Three proposed lower bounds for Ge²⁵⁺

In atomic units and in the continuum, seven electrons around a fixed charge 32 have H = Σ (pᵢ²/2 − 32/rᵢ) + Σ 1/rᵢⱼ, with 21 pairs. E is the lowest energy.
Test these claims.
(a) Two electrons in the bare 1s orbital repel by at least 512/35, from ⟨r₁₂⟩ = 35/512. Adding that to the bare shells, E ≥ −512·(2 + 5/4) + 512/35.
(b) 1/rᵢⱼ ≥ 1/(rᵢ + rⱼ) ≥ (1/rᵢ + 1/rⱼ)/4 reduces the nuclear charge by 6/4, and filling shells gives E ≥ −30.5²·(2 + 5/4)/2.
(c) The shells hold 2, 5. Each electron is screened by those in lower shells and by half of the others in its own, so E ≥ −2·31.5²/2 − 5·28²/8.

Final and intermediate bounds are rounded outwards (lower ones down, upper ones up) unless marked otherwise. Gaps come from the printed bounds.

1. A trial state. For this bound, take the filling 1s² 2p⁵, which needn't be the atom's own. Average over determinants and drop exchange. By Newton's theorem each pair repels by at most ⟨1/r⟩ of its later member, so each subshell sees a point charge Z* and can be hydrogenic. Within a nodeless one there is a further factor 1 − C(4n, 2n)/16ⁿ, at most 5/8 for 1s and 0.73 for 2p.
1s²: Z* = 32 − 5/16 = 31.6875, energy −2·31.6875²/2 ≤ −1004.0
2p⁵: Z* = 32 − 2 − 2·0.73 = 28.54, energy −5·28.54²/8 ≤ −509.0
The sum gives E ≤ −1513.

2. A bound that holds. Without repulsion the levels −512/n² fill as 2, 5, so E ≥ −512·(2 + 5/4) = −1664.

3. The claims.
(a) comes to −1649.4 (rounded down), and is sound. Bazley's projection gives Σ 1/rᵢⱼ ≥ (512/35)n↑n↓ for the 1s occupations, and avoiding it by a move to n = 2 costs 384.
(b) comes to −1511.7 (rounded down), and is false: the trial state lies at least 1.3 below it. The second inequality is reversed: at the radii 1/32 and 4/32 its sides are 6.40 and 10.0.
(c) comes to −1482.3 (rounded down), and is false: the trial state lies at least 30.7 below it. Newton's theorem makes that the most screening, not the least, so the number is an upper bound.

Result: −1649.4 ≤ E ≤ −1513. Relative to the trial state's total binding, 1513, the gaps are 10.0% (no repulsion) and 9.0% (claim (a)).